From DQ towards DQG, one inequality at a time: triplet isodiazene (H₂NN) with N1–H1 at 1.2 Å, (6e, 6o)

The model geometry, chosen for the triplet, is Cs, with these bond lengths in Å: N1–N2 1.33; N1–H1, N1–H2 1.02. Angles: H1–N1–H2 111°, H1–N1–N2 114°. From there N1–H1 is set to 1.2 Å, the pieces moving rigidly. H is the Coulomb Hamiltonian of 6 electrons in the 6 natural orbitals of a triplet CASSCF/cc-pVDZ solution, with 5 inner orbitals kept full. This finite model is defined by its integrals in double precision, and its lower bounds say nothing about the continuum.

Orbitals (main atomic weights):
1: σ(N1–H2); N1 2p 49%, H2 1s 34%
2: σ(N1–H1); N1 2p 52%, H1 1s 36%
3, 4: N2 2p
5: σ*(N1–H1); H1 1s 55%, N1 2p 29%
6: σ*(N1–H2); H2 1s 56%, N1 2p 26%

The determinant Φ with occupations |221100⟩ and unpaired spins up lies at −109.9634 hartree. E is H's lowest triplet eigenvalue, in millihartree (mEh) from there, and −E will be called the correlation energy. Starting from the DQ lower bound, how much does each short violated inequality of type G buy?

Energy bounds are rounded outwards (lower ones down, upper ones up). The gaps and percentages that follow come from the printed numbers.

⟨H⟩ is linear in the one- and two-electron density matrices (the moments), so its minimum under conditions that every state obeys is a lower bound, here certified in interval arithmetic. The minimizing moments are called the optimum. With annihilators a, occupations n = a†a and their total N, ⟨B†B⟩ ≥ 0 for any linear combination B of monomials aa (D), a†a† (Q) or a†a (G). With S_z = S = 1, the sum rules are ⟨X(N↑ − 4)⟩ = ⟨X(N↓ − 2)⟩ = ⟨XS₊⟩ = 0 for X = 1 or a†a.

Full CI (189 triplet functions) gives a state Ψ with the leading weights |221100⟩ 0.971, |201120⟩ 0.013, |021102⟩ 0.0068, |111111⟩ 0.0026, |211020⟩ 0.0011, |211110⟩ 0.0011 and occupations 1.980, 1.966, 1.000, 0.999, 0.035, 0.020. Ψ proves E ≤ −49.292 and is numerically exact, so a lower bound's gap to that is its own slack. DQ gives E ≥ −121.0, a gap of 145% of the correlation energy, and DQG gives E ≥ −51.053 (3.6%, in 1.2 s). Each step below finds a few monomials that expose a violation in the last optimum, imposes the condition on all their combinations (a small block of its matrix), and minimizes again. Progress is given as a share of the way from DQ to DQG. Moments are uncertified, and those of the DQ optimum include the occupations 1.934, 1.933, 0.998, 0.998, 0.069, 0.068.

Step 1. The optimum violates G on orbitals 1 [σ(N1–H2)], 2 [σ(N1–H1)], 5 [σ*(N1–H1)] and 6 [σ*(N1–H2)]. Take B₁ = a†₅↓a₂↓, B₂ = a†₁↓a₆↓ and B₃ = a†₂↑a₅↑.
rounded mean of | Ψ | DQ
B₁†B₁ = n₂↓(1−n₅↓) = n₂↓ − n₂↓n₅↓ | 0.981 | 0.963
B₂†B₂ = (1−n₁↓)n₆↓ = n₆↓ − n₁↓n₆↓ | 0.009 | 0.031
B₃†B₃ = (1−n₂↑)n₅↑ = n₅↑ − n₂↑n₅↑ | 0.015 | 0.030
B₁†B₂ = a†₂↓a₅↓a†₁↓a₆↓ = −a†₁↓a†₂↓a₆↓a₅↓ | −0.019 | −0.170
B₁†B₃ = a†₂↓a₅↓a†₂↑a₅↑ = a†₂↑a†₂↓a₅↓a₅↑ | −0.114 | −0.175
B₂†B₃ = a†₆↓a₁↓a†₂↑a₅↑ = −a†₂↑a†₆↓a₅↑a₁↓ | 0.004 | 0.000
For B = B₁ + 2B₂ + 2B₃, the last column gives ⟨B†B⟩ = 0.963 + 4×0.031 + 4×0.030 − 4×0.170 − 4×0.175 + 8×0.000 = −0.173, against 0.577 in Ψ. Then E ≥ −114.5, up by 6.5, and 9.3% of the way.

Step 2. The optimum violates G on orbitals 1 [σ(N1–H2)], 2 [σ(N1–H1)], 5 [σ*(N1–H1)] and 6 [σ*(N1–H2)]. Take B₁ = a†₆↑a₁↑, B₂ = a†₂↓a₅↓ and B₃ = a†₁↓a₆↓.
rounded mean of | Ψ | after step 1
B₁†B₁ = n₁↑(1−n₆↑) = n₁↑ − n₁↑n₆↑ | 0.989 | 0.960
B₂†B₂ = (1−n₂↓)n₅↓ = n₅↓ − n₂↓n₅↓ | 0.016 | 0.031
B₃†B₃ = (1−n₁↓)n₆↓ = n₆↓ − n₁↓n₆↓ | 0.009 | 0.030
B₁†B₂ = a†₁↑a₆↑a†₂↓a₅↓ = −a†₁↑a†₂↓a₆↑a₅↓ | −0.029 | −0.168
B₁†B₃ = a†₁↑a₆↑a†₁↓a₆↓ = a†₁↑a†₁↓a₆↓a₆↑ | −0.083 | −0.167
B₂†B₃ = a†₅↓a₂↓a†₁↓a₆↓ = −a†₁↓a†₅↓a₆↓a₂↓ | 0.006 | −0.013
For B = B₁ + 2B₂ + 2B₃, the last column gives ⟨B†B⟩ = 0.960 + 4×0.031 + 4×0.030 − 4×0.168 − 4×0.167 − 8×0.013 = −0.240, against 0.689 in Ψ. Then E ≥ −110.7, up by 3.8, and 15% of the way.

Step 3. The optimum violates G on orbitals 1 [σ(N1–H2)], 2 [σ(N1–H1)], 5 [σ*(N1–H1)] and 6 [σ*(N1–H2)]. Take B₁ = a†₅↑a₂↑, B₂ = a†₁↓a₆↓ and B₃ = a†₁↑a₆↑.
rounded mean of | Ψ | after step 2
B₁†B₁ = n₂↑(1−n₅↑) = n₂↑ − n₂↑n₅↑ | 0.981 | 0.959
B₂†B₂ = (1−n₁↓)n₆↓ = n₆↓ − n₁↓n₆↓ | 0.009 | 0.029
B₃†B₃ = (1−n₁↑)n₆↑ = n₆↑ − n₁↑n₆↑ | 0.009 | 0.026
B₁†B₂ = a†₂↑a₅↑a†₁↓a₆↓ = −a†₁↓a†₂↑a₆↓a₅↑ | −0.029 | −0.161
B₁†B₃ = a†₂↑a₅↑a†₁↑a₆↑ = −a†₁↑a†₂↑a₆↑a₅↑ | −0.020 | −0.154
B₂†B₃ = a†₆↓a₁↓a†₁↑a₆↑ = −a†₁↑a†₆↓a₆↑a₁↓ | 0.001 | 0.000
For B = B₁ + 3B₂ + 3B₃, the last column gives ⟨B†B⟩ = 0.959 + 9×0.029 + 9×0.026 − 6×0.161 − 6×0.154 + 18×0.000 = −0.436, against 0.867 in Ψ. Then E ≥ −106.7, up by 4.0, and 20% of the way.

Step 4. The optimum violates G on orbitals 2 [σ(N1–H1)], 3 [N2 2p] and 5 [σ*(N1–H1)]. Take B₁ = a†₂↑a₃↓ and B₂ = a†₅↑a₃↓.
rounded mean of | Ψ | after step 3
B₁†B₁ = (1−n₂↑)n₃↓ = n₃↓ − n₂↑n₃↓ | 0.000 | −0.001
B₂†B₂ = n₃↓(1−n₅↑) = n₃↓ − n₃↓n₅↑ | 0.000 | −0.002
B₁†B₂ = −n₃↓a†₅↑a₂↑ | 0.000 | 0.007
The last column's −0.002 for B₂ is already impossible, and the cross term makes it worse. For B = B₁ − B₂, ⟨B†B⟩ = −0.001 − 0.002 − 2×0.007 = −0.017, against 0.000 in Ψ. Then E ≥ −106.5, up by 0.2, and 21% of the way.

Step 5. The optimum violates G on orbitals 1 [σ(N1–H2)], 2 [σ(N1–H1)], 5 [σ*(N1–H1)] and 6 [σ*(N1–H2)]. Take B₁ = a†₅↓a₂↓, B₂ = a†₂↑a₅↑ and B₃ = a†₁↑a₆↑.
rounded mean of | Ψ | after step 4
B₁†B₁ = n₂↓(1−n₅↓) = n₂↓ − n₂↓n₅↓ | 0.981 | 0.958
B₂†B₂ = (1−n₂↑)n₅↑ = n₅↑ − n₂↑n₅↑ | 0.015 | 0.027
B₃†B₃ = (1−n₁↑)n₆↑ = n₆↑ − n₁↑n₆↑ | 0.009 | 0.026
B₁†B₂ = a†₂↓a₅↓a†₂↑a₅↑ = a†₂↑a†₂↓a₅↓a₅↑ | −0.114 | −0.143
B₁†B₃ = a†₂↓a₅↓a†₁↑a₆↑ = −a†₁↑a†₂↓a₆↑a₅↓ | −0.029 | −0.129
B₂†B₃ = a†₅↑a₂↑a†₁↑a₆↑ = −a†₁↑a†₅↑a₆↑a₂↑ | 0.006 | −0.003
For B = B₁ + 3B₂ + 3B₃, the last column gives ⟨B†B⟩ = 0.958 + 9×0.027 + 9×0.026 − 6×0.143 − 6×0.129 − 18×0.003 = −0.251, against 0.447 in Ψ. Then E ≥ −105.1, up by 1.4, and 23% of the way.

Step 6. The optimum violates G on orbitals 4 [N2 2p] and 5 [σ*(N1–H1)]. For B = a†₅↑a₄↓, B†B = n₄↓(1−n₅↑) = n₄↓ − n₄↓n₅↑ has the rounded mean 0.000 in Ψ, but −0.007 in that optimum. Then E ≥ −104.8, up by 0.3, and 23% of the way.

Step 7. The optimum violates G on orbitals 1 [σ(N1–H2)], 2 [σ(N1–H1)], 5 [σ*(N1–H1)] and 6 [σ*(N1–H2)]. Take B₁ = a†₆↓a₁↓, B₂ = a†₂↓a₅↓ and B₃ = a†₁↑a₆↑.
rounded mean of | Ψ | after step 6
B₁†B₁ = n₁↓(1−n₆↓) = n₁↓ − n₁↓n₆↓ | 0.989 | 0.960
B₂†B₂ = (1−n₂↓)n₅↓ = n₅↓ − n₂↓n₅↓ | 0.016 | 0.027
B₃†B₃ = (1−n₁↑)n₆↑ = n₆↑ − n₁↑n₆↑ | 0.009 | 0.026
B₁†B₂ = a†₁↓a₆↓a†₂↓a₅↓ = −a†₁↓a†₂↓a₆↓a₅↓ | −0.019 | −0.131
B₁†B₃ = a†₁↓a₆↓a†₁↑a₆↑ = a†₁↑a†₁↓a₆↓a₆↑ | −0.083 | −0.148
B₂†B₃ = a†₅↓a₂↓a†₁↑a₆↑ = −a†₁↑a†₅↓a₆↑a₂↓ | 0.004 | 0.000
For B = B₁ + 3B₂ + 3B₃, the last column gives ⟨B†B⟩ = 0.960 + 9×0.027 + 9×0.026 − 6×0.131 − 6×0.148 + 18×0.000 = −0.237, against 0.674 in Ψ. Then E ≥ −103.1, up by 1.7, and 26% of the way.

Step 8. The optimum violates G on orbitals 1 [σ(N1–H2)], 2 [σ(N1–H1)] and 3, 4 [N2 2p]. Take B₁ = a†₃↑a₁↓ and B₂ = a†₄↑a₂↓.
rounded mean of | Ψ | after step 7
B₁†B₁ = n₁↓(1−n₃↑) = n₁↓ − n₁↓n₃↑ | 0.000 | 0.002
B₂†B₂ = n₂↓(1−n₄↑) = n₂↓ − n₂↓n₄↑ | 0.000 | −0.002
B₁†B₂ = a†₁↓a₃↑a†₄↑a₂↓ = −a†₁↓a†₄↑a₃↑a₂↓ | 0.000 | −0.009
The last column's −0.002 for B₂ is already impossible, and the cross term makes it worse. For B = B₁ + B₂, ⟨B†B⟩ = 0.002 − 0.002 − 2×0.009 = −0.018, against 0.000 in Ψ. Then E ≥ −103.0, up by 0.1, and 26% of the way.

Step 9. The optimum violates G on orbitals 3, 4 [N2 2p], 5 [σ*(N1–H1)] and 6 [σ*(N1–H2)]. Take B₁ = a†₄↑a₅↓ and B₂ = a†₃↑a₆↓.
rounded mean of | Ψ | after step 8
B₁†B₁ = (1−n₄↑)n₅↓ = n₅↓ − n₄↑n₅↓ | 0.001 | 0.005
B₂†B₂ = (1−n₃↑)n₆↓ = n₆↓ − n₃↑n₆↓ | 0.001 | 0.003
B₁†B₂ = a†₅↓a₄↑a†₃↑a₆↓ = −a†₃↑a†₅↓a₆↓a₄↑ | 0.000 | 0.013
In the last column the cross term's size exceeds the Cauchy–Schwarz limit √(0.005×0.003) = 0.004. For B = B₁ − B₂, ⟨B†B⟩ = 0.005 + 0.003 − 2×0.013 = −0.018, against 0.002 in Ψ. Then E ≥ −103.0, with no visible gain.

Step 10. The optimum violates G on orbitals 1 [σ(N1–H2)], 3 [N2 2p] and 6 [σ*(N1–H2)]. Take B₁ = a†₆↑a₃↓ and B₂ = a†₁↑a₃↓.
rounded mean of | Ψ | after step 9
B₁†B₁ = n₃↓(1−n₆↑) = n₃↓ − n₃↓n₆↑ | 0.001 | 0.000
B₂†B₂ = (1−n₁↑)n₃↓ = n₃↓ − n₁↑n₃↓ | 0.000 | −0.003
B₁†B₂ = −n₃↓a†₁↑a₆↑ | 0.000 | 0.007
The last column's −0.003 for B₂ is already impossible, and the cross term makes it worse. For B = B₁ − B₂, ⟨B†B⟩ = 0.000 − 0.003 − 2×0.007 = −0.017, against 0.001 in Ψ. Then E ≥ −102.8, up by 0.2, and 26% of the way.

Some later steps, taken in the same way:
step | type | the block's lowest eigenvalue | E ≥ | of the way | gap over −E
15 | G | −0.0047 | −101.5 | 28% | 106%
20 | G | −0.0038 | −101.3 | 28% | 106%
30 | G | −0.0037 | −99.1 | 31% | 101%
40 | G | −0.0025 | −98.4 | 32% | 99.6%

At step 10, withdrawing the block of step 1, 2, 3, 4, 5, 6, 7, 8, 9 or 10 would cost 2.0, 1.2, 5.0, 0.5, 2.4, 0.2, 1.8, 0.2, 0.1 or 0.2 mEh. After step 40, the whole matrix still has an eigenvalue of −0.13 in G.